An acceptor in a cubic valence band

The Luttinger parameters are γ₁ = 1, γ₂ = 0.1 and γ₃ = 0.2. With spin-3/2 matrices J, in effective atomic units, H = 0.625p² − 0.1Σ_a p_a²J_a² − 0.2Σ_(a<b) p_ap_b(J_aJ_b + J_bJ_a) − 1/r. Enclose E, the lowest level with F_z = L_z + J_z ≡ 1/2 mod 4 and odd parity, in the 3D continuum.

Bounds, including intermediate ones, are rounded outwards (lower ones down, upper ones up). Gaps and percentages come from the printed numbers.

The bands' inverse masses are 0.8 and 1.2 along [001], and 0.6 and 1.4 along [111]. The kinetic energy is ½p·Gp for a 12×12 matrix G, whose symmetric choice has eigenvalues 0.3394 (×4), 1.061 (×4), 1.4 (×2) and 1.8 (×2). The momenta commute, so −0.03iε_abc J_c + 0.13iε_abc J_c³ can be added to G_ab for free, which makes them 0.5957 (×4), 0.6080 (×4), 1.20125 (×2) and 2.39125 (×2).

The kinetic energy is at least 0.2975p², and the sector's lowest Coulomb level has n = 2, so E ≥ −1/(2·0.595·2²) ≥ −0.2101. From above, the trial function r e^(−λr) with nℓ, m, spin = 2p, 1, −1/2 has ⟨H⟩ = 0.48λ² − 0.5λ, and λ = 0.52 gives E ≤ −0.1302.

To prove E ≥ ε, show that H − ε has no negative eigenvalue. For a share t of the kinetic energy, write H − ε = [t(p² + λ²)/2 − 1/r] + W. The bracket is diagonal in the Sturmians, which are Coulomb functions with the common exponent λ and ⟨1/r⟩ = 1. Its entries are tλn − 1, with n = radial nodes + ℓ + 1, so only the first few are negative. W is a sum of squares ‖Xψ‖². Projecting each Xψ on a few Sturmians can only lower it, and leaves a finite matrix (Bazley–Fox).

Now every square is projected on n ≤ N + 1 and ℓ ≤ max ℓ + 1. The upper bound is Rayleigh–Ritz's on n ≤ N, with its own λ, and both are checked in interval arithmetic.
N | max ℓ | functions | λ | t | lower | upper | gap/binding | seconds, given λ
2 | 1 | 3 | 0.8 | 0.57 | −0.1840 | −0.1697 | 0.080 | 0.1
3 | 2 | 6 | 0.75 | 0.59 | −0.1818 | −0.1698 | 0.067 | 0.1
4 | 3 | 16 | 1 | 0.35 | −0.17965 | −0.17827 | 0.0077 | 0.2
6 | 5 | 47 | 1.2 | 0.24 | −0.179064 | −0.178946 | 6.6e-4 | 0.1
8 | 6 | 89 | 1.2 | 0.24 | −0.179003 | −0.1789661 | 2.1e-4 | 0.2
11 | 7 | 212 | 1.5 | 0.15 | −0.1789798 | −0.17897476 | 2.8e-5 | 0.3
15 | 8 | 356 | 1.5 | 0.15 | −0.17897635 | −0.17897541 | 5.3e-6 | 0.7
19 | 9 | 690 | 2 | 0.089 | −0.17897566 | −0.17897554 | 6.7e-7 | 3
The binding energy obeys 0.17897554 ≤ −E ≤ 0.17897566, and relative gaps use its lower end. The earlier lower bound falls short of the best upper one by 17% (G's least eigenvalue).

At N = 11 and ε = −0.1789798, W = ½p·(G − 0.15)p + 0.0102298.

Keeping only the lowest angular momenta, at N = 11 and the same λ, with t searched afresh:
max ℓ | its weight in ψ at N = 19 (uncertified) | lower | upper
1 | 0.9756 | −0.1857 | −0.1698
3 | 0.0240 | −0.17909 | −0.17881
5 | 3.6e-4 | −0.1789819 | −0.1789708

The best Ritz function's moments (uncertified), with the first trial's in brackets, are ⟨1/r⟩ ≈ 0.358 (0.260), ⟨r⟩ ≈ 3.51 (4.81), ⟨p²⟩ ≈ 0.528 (0.270), ⟨J_z⟩ ≈ 0.566 (−0.500) and ⟨J_z²⟩ ≈ 1.17 (0.250).

Other levels, bounded the same way:
sector | level | lower | upper | level − E ≥ | ≤
F_z ≡ 3/2 mod 4, even | 1 | −0.55734 | −0.55711 | −0.37837 | −0.37813
F_z ≡ 1/2 mod 4, even | 1 | −0.55734 | −0.55711 | −0.37837 | −0.37813
F_z ≡ 3/2 mod 4, odd | 1 | −0.17898 | −0.17897 | −0.00001 | 0.00001

Varying a factor on γ₂ and γ₃:
factor | binding at least | at most
0.3 | 0.13634 | 0.13635
0.6 | 0.15116 | 0.15117
0.9 | 0.17090 | 0.17092
1 | 0.17897 | 0.17898